Bosons with three-body repulsion on the breathing kagome lattice at fixed chemical potential: moment bootstrap

Each site of the infinite breathing kagome lattice (up and down triangles share corners) holds any number of bosons, n = b†b. A site has 2 up bonds and 2 down bonds.
H = −Σ_up (b_i†b_j + h.c.) − ½ Σ_down (b_i†b_j + h.c.) + 8 Σ n_i(n_i − 1) + (8/3) Σ n_i(n_i − 1)(n_i − 2).
Bound e, the lowest energy per site over all particle numbers.

Bounds and proved ranges are rounded outwards (lower ends down, upper ends up). Gaps come from the rounded bounds.

For a first lower bound, dropping (b_i − b_j)†(b_i − b_j) ≥ 0 from every bond leaves 8n(n − 1) + (8/3)n(n − 1)(n − 2) − 3n on each site. For n = 0, 1, 2, … this convex function starts 0, −3, 10, 55, so e ≥ −3.

Trial states give the upper bounds −0.910 from a mean-field product with ⟨n⟩ = 0.57 and |⟨b⟩| = 0.60; −0.993 from a product of clusters of 3 sites.

The bootstrap works with the moments of a large periodic lattice's ground state, which stays a ground state when averaged over the space group, complex conjugation and the global phase. Let 1 be a neighbour of site 0 across an up bond and 2 be a neighbour across a down bond, and average over the choices. Then
e = 8⟨b†²b²⟩ + (8/3)⟨b†³b³⟩ − 2⟨b₀†b₁⟩ − ⟨b₀†b₂⟩.
Minimizing this under constraints that the ground state obeys gives a lower bound. For any operators O, the matrix ⟨O†O′⟩ is positive (positivity), and ⟨[H, O]⟩ = 0 (stationarity). As no O can lower the energy, the matrix G(O, O′) = ½⟨O†[H, O′] + O′†[H, O]⟩ is positive too (stability). For example,
G(b, b) = −16⟨b†²b²⟩ − 8⟨b†³b³⟩ + 2⟨b₀†b₁⟩ + ⟨b₀†b₂⟩
G(b†, b†) = 32⟨n⟩ + 40⟨b†²b²⟩ + 8⟨b†³b³⟩ − 2⟨b₀†b₁⟩ − ⟨b₀†b₂⟩
G(n, n) = 2⟨b₀†b₁⟩ + ⟨b₀†b₂⟩
G(b², b²) = −16⟨b†²b²⟩ − 48⟨b†³b³⟩ − 16⟨b†⁴b⁴⟩ + 4⟨b₀†²b₀b₁⟩ + 2⟨b₀†²b₀b₂⟩
G(b†b², b†b²) = −16⟨b†²b²⟩ − 80⟨b†³b³⟩ − 56⟨b†⁴b⁴⟩ − 8⟨b†⁵b⁵⟩ + 4⟨b₀†²b₀b₁⟩ + 2⟨b₀†²b₀b₂⟩ + 2⟨b₀†³b₀²b₁⟩ + ⟨b₀†³b₀²b₂⟩
G(b†², b†²) = 32 + 352⟨n⟩ + 496⟨b†²b²⟩ + 176⟨b†³b³⟩ + 16⟨b†⁴b⁴⟩ − 8⟨b₀†b₁⟩ − 4⟨b₀†b₂⟩ − 4⟨b₀†²b₀b₁⟩ − 2⟨b₀†²b₀b₂⟩
G(b, b†b²) = −16⟨b†²b²⟩ − 32⟨b†³b³⟩ − 8⟨b†⁴b⁴⟩ + 2⟨b₀†²b₀b₁⟩ + ⟨b₀†²b₀b₂⟩

The first rung is positivity for the operators 1, b₀², b₀³, and b, b† and n on site 0 and its 4 neighbours. Later rungs add stationarity and stability, which grow with the moments in use, and these groups of operators with their adjoints (not counting any that the first rung has):
hops (8 operators): b_i†b_j, n_j on bonds at site 0
far (44 operators): b within three steps
two-step (28 operators): b_i†b_k for two-step paths that contain site 0, other than the hops
cubics (42 operators): b_i, n_i b_i, n_i b_j, b_i†b_j² on the hops' bonds
pairs (17 operators): b_i², b_i b_j there
quartics (25 operators): b_i†²b_i², b_i†²b_i b_j, n_i n_j there
integers: ⟨O†(n₀ − m)(n₀ − m − 1)O′⟩ is positive, for m = 0…3 and O of degree 2 or less
Each dual certificate is checked in interval arithmetic. Its residual is controlled by a priori bounds ⟨b†ᵏbᵏ⟩ ≤ 1.2, 0.23, 0.11, 0.046, … for k = 1, 2, …, which follow from G(bᵏ, bᵏ) ≥ 0.

Each row keeps the earlier constraints. Where there was a choice, the first column shows the gap that each candidate would leave, and the best was taken. Gaps to −0.993 are relative to the size of the best trial state's hopping energy, which is 1.17.
gap if added | added | moments | largest matrix | e ≥ | gap | seconds (other candidates excluded)
– | first rung | 11 | 6 | −3.001 | 172% | 0.03
– | stationarity and stability | 28 | 6 | −3.001 | 172% | 0.03
hops 72%, far 172%, two-step 82%, cubics 17%, pairs 172%, quartics 172%, integers 171%* | cubics | 112 | 26 | −1.197 | 17% | 0.06
hops 16%, far 16%, two-step 16%, pairs 15%, quartics 16%, integers 15% | integers | 121 | 26 | −1.168 | 15% | 0.09
hops 15%, far 12%, two-step 15%, pairs 15%, quartics 15% | far | 333 | 48 | −1.133 | 12% | 0.3
hops 12%, two-step 12%, pairs 12%, quartics 12% | pairs | 403 | 48 | −1.131 | 12% | 0.4
hops 12%, two-step 12%, quartics 11% | quartics | 453 | 48 | −1.124 | 11% | 0.5
hops 10%, two-step 11% | hops | 569 | 48 | −1.110 | 10% | 0.8
– | two-step | 814 | 67 | −1.087 | 8.0% | 2
The last rung has 54 stationarity equations. Its gap is 11% without stability, 11% without quartics, 11% without hops, 10% without two-step, 9.7% without cubics, 9.7% without far, 8.4% without integers, 8.3% without pairs and still 8.0% without stationarity. An asterisk means that the solver stalled short of the optimum, and the entry is the best that was certified with those constraints or some of them.

Some optimal moments of the first and last rungs follow. They are uncertified, and quantities at an optimum use their unrounded values. Extremizing a moment on the last rung, with the energy held below the best trial state's, proves a range for it. A dash marks a first-rung moment that isn't in e.
moment | first rung | last rung | proved range
⟨n⟩ | 1.00 | 0.61 | 0.44 to 0.76
⟨b†²b²⟩ | 0.000 | 0.024 | 0.009 to 0.039
⟨b₀†b₁⟩ | 1.00 | 0.45 | 0.35 to 0.49
⟨b₀†b₂⟩ | 1.00 | 0.39 | 0.21 to 0.46
⟨n₀n₁⟩ | – | 0.30 | 0.11 to 0.52
⟨b†³b³⟩ | 0.0000 | 0.0003 | −0.0001 to 0.0014
The density is strictly between 0 and 1, which excludes a Mott insulator of integer filling. In all, −1.087 ≤ e ≤ −0.993. Fitted to the last rung's moments, the operator A ≈ b₀ + 1.07n₀b₀ − 0.47 Σ_up b_j − 0.25 Σ_down b_j + 0.26n₀ Σ_up b_j + 0.17n₀ Σ_down b_j − 0.44 Σ_up n_j b_j − 0.13 Σ_down n_j b_j has ⟨A†A⟩ = 0.00098 before rounding, against 0.61 for its first term alone, so its square is a nearly tight constraint.

With stationarity, stability, cubics, integers and far added, at other chemical potentials:
coefficient of Σ n | e ≥ | trial state's e | ⟨n⟩
−4 | −4.50 | −4.29 | 0.83 to 1.06
−8 | −8.59 | −8.29 | 0.95 to 1.22